The two lowest S levels of three bosons on a centre of charge 4, by Lehmann's method

Three identical spinless bosons of unit mass and charge −1 move around a fixed charge Z = 4. In the continuum and in atomic units, H = Σᵢ(pᵢ²/2 − 4/rᵢ) + Σᵢ<ⱼ 1/rᵢⱼ. The sector S has L = 0 and even parity, with multiplets at E₁ ≤ E₂ ≤ …. Enclose E₁ and E₂.

Bounds and ranges are rounded outwards (lower ends down, upper ends up), with c and η rounded up. Gaps and the last table's ranges come from the printed numbers.

For a large nuclear charge Z, first-order perturbation theory gives:
order as Z → ∞ | configuration | energy | at Z = 4
1 | 1s³ | −(3/2)Z² + 1.8750Z | −16.50
2 | 1s²2s | −(9/8)Z² + 1.0886Z | −13.65
3 | 1s²3s | −(19/18)Z² + 0.8355Z | −13.55

Lehmann's method needs a proved count of the S levels below some ρ. Bazley's inequality 1/r₁₂ ≥ P(P r₁₂ P)⁻¹P gives solvable Hamiltonians below H, where P projects on pairs from a set of hydrogenic and compact Slater-type orbitals. All omitted orbitals of each l are lowered to the first of them (marked ≥) and feel no repulsion, so the lowest state that uses one is infinitely degenerate, and caps every bound.
orbitals | states | cap (core + omitted orbitals) | E₁ ≥ | E₂ ≥ | E₃ ≥
no repulsion | – | – | −24 | −18 | −16.889
1s–3s | 10 | S + ≥4s at −14.611 | −18.380 | −14.766 | −14.611
1s–5s | 35 | S + ≥6s at −14.326 | −18.365 | −14.758 | −14.368
1s–5s + 2 compact | 62 | S + ≥6s at −14.048 | −17.760 | −14.465 | −14.087
1s–5s + 5 compact | 116 | S + ≥6s at −13.952 | −17.501 | −14.350 | −13.986
1s–5s + 14 compact | 483 | S + ≥6s at −13.913 | −17.383 | −14.283 | −13.938
1s–5s, 2p + 25 compact | 1636 | S + ≥6s at −13.902 | −17.356 | −14.260 | −13.925

From above, 450 Gaussians exp(−Σ aᵢⱼ rᵢ·rⱼ), projected on S, give E₁ ≤ −17.2999507 and E₂ ≤ −14.233440. E₁ and E₂ are at least 3.0 apart; E₂ and E₃ are at least 0.30 apart. So exactly two levels lie below ρ = −13.925.

If (H − x)(H − ρ)/(H + c) is negative on a j-dimensional trial space, with H + c > 0, at least j levels lie between x and ρ. For normalized Ritz vectors ψᵢ with values Uᵢ, the inverse is needed only on Rᵢ = (H − Uᵢ)ψᵢ, and only from above (Goerisch). Split H into kinetic and potential energy, T + V. In this sector H ≥ −17.356, so a dilation gives 0.69T + V ≥ −17.356/0.69. Hence H + c ≥ 0.31(T + 4) for c = 26.4 ≥ 0.31 × 4 + 17.356/0.69. Heat kernels then give a matrix η ≥ ⟨Rᵢ,(T + 4)⁻¹Rⱼ⟩. As (ρ + c)/0.31 ≤ 40.3, level i loses about 40.3ηᵢᵢ/(ρ − Uᵢ) while that is well below the spacings. Otherwise a higher vector's loss can drag down the levels beneath it. The proved bounds solve the whole 2×2 problem, in ball arithmetic.
10 Gaussians (0.3 s):
  U₁ = −17.246, ‖R₁‖² = 75.4, η₁₁ = 0.0535, proved E₁ ≥ −18.54
  U₂ = −14.190, ‖R₂‖² = 61.7, η₂₂ = 0.0444, proved E₂ ≥ −17.84
30 Gaussians (1.2 s):
  U₁ = −17.2966, ‖R₁‖² = 24.3, loss ≈ 40.3 × 0.00353/3.37 = 0.042, proved E₁ ≥ −17.3386
  U₂ = −14.228, ‖R₂‖² = 21.9, loss ≈ 40.3 × 0.00409/0.303 = 0.54, proved E₂ ≥ −14.747
80 Gaussians (3.6 s):
  U₁ = −17.29975, ‖R₁‖² = 8.56, loss ≈ 40.3 × 2.17×10⁻⁴/3.37 = 0.0026, proved E₁ ≥ −17.30234
  U₂ = −14.2332, ‖R₂‖² = 6.84, loss ≈ 40.3 × 1.98×10⁻⁴/0.308 = 0.026, proved E₂ ≥ −14.2590
200 Gaussians (15 s):
  U₁ = −17.2999456, ‖R₁‖² = 1.23, loss ≈ 40.3 × 6.89×10⁻⁶/3.37 = 8.2×10⁻⁵, proved E₁ ≥ −17.3000279
  U₂ = −14.23343, ‖R₂‖² = 1.86, loss ≈ 40.3 × 8.66×10⁻⁶/0.308 = 0.0011, proved E₂ ≥ −14.23457
450 Gaussians (56 s):
  U₁ = −17.2999507, ‖R₁‖² = 0.503, loss ≈ 40.3 × 9.97×10⁻⁷/3.37 = 1.2×10⁻⁵, proved E₁ ≥ −17.2999627
  U₂ = −14.233440, ‖R₂‖² = 0.354, loss ≈ 40.3 × 1.05×10⁻⁶/0.308 = 1.4×10⁻⁴, proved E₂ ≥ −14.233577

Lower bounds with 450 Gaussians, and gaps relative to binding energies of about 3.64 and 0.578:
method | E₁ | E₂
comparison Hamiltonian | −17.356 (1.5%) | −14.260 (4.6%)
Lehmann without the weight 1/(H + c) | −17.453 (4.2%) | −15.38 (198%)
one vector, ρ = the next comparison level | −17.2999637 (0.00036%) | −14.233577 (0.024%)
one vector, ρ = the bound just proved for the level above | −17.2999636 (0.00035%) | −14.233577 (0.024%)
both vectors together | −17.2999627 (0.00033%) | −14.233577 (0.024%)
For E₁, moving ρ from −14.260 to −13.925 by including the higher vector narrows the gap by a factor of 1.1.

The S continuum starts at the lowest S level of two bosons, which a separate calculation puts in [−13.655569, −13.655565]. The best enclosures follow, with each binding energy also written as 2/ν². The last two columns are the trial states', and uncertified.
i | Eᵢ | Eᵢ − E₁ | binding | ν | ⟨Σrᵢ⟩ | repulsion
1 | [−17.2999627, −17.2999507] | 0 | [3.644381, 3.644398] | [0.7408019, 0.7408037] | 1.39 | 5.904
2 | [−14.233577, −14.233440] | [3.06637, 3.06653] | [0.57787, 0.57802] | [1.86013, 1.86038] | 3.45 | 3.191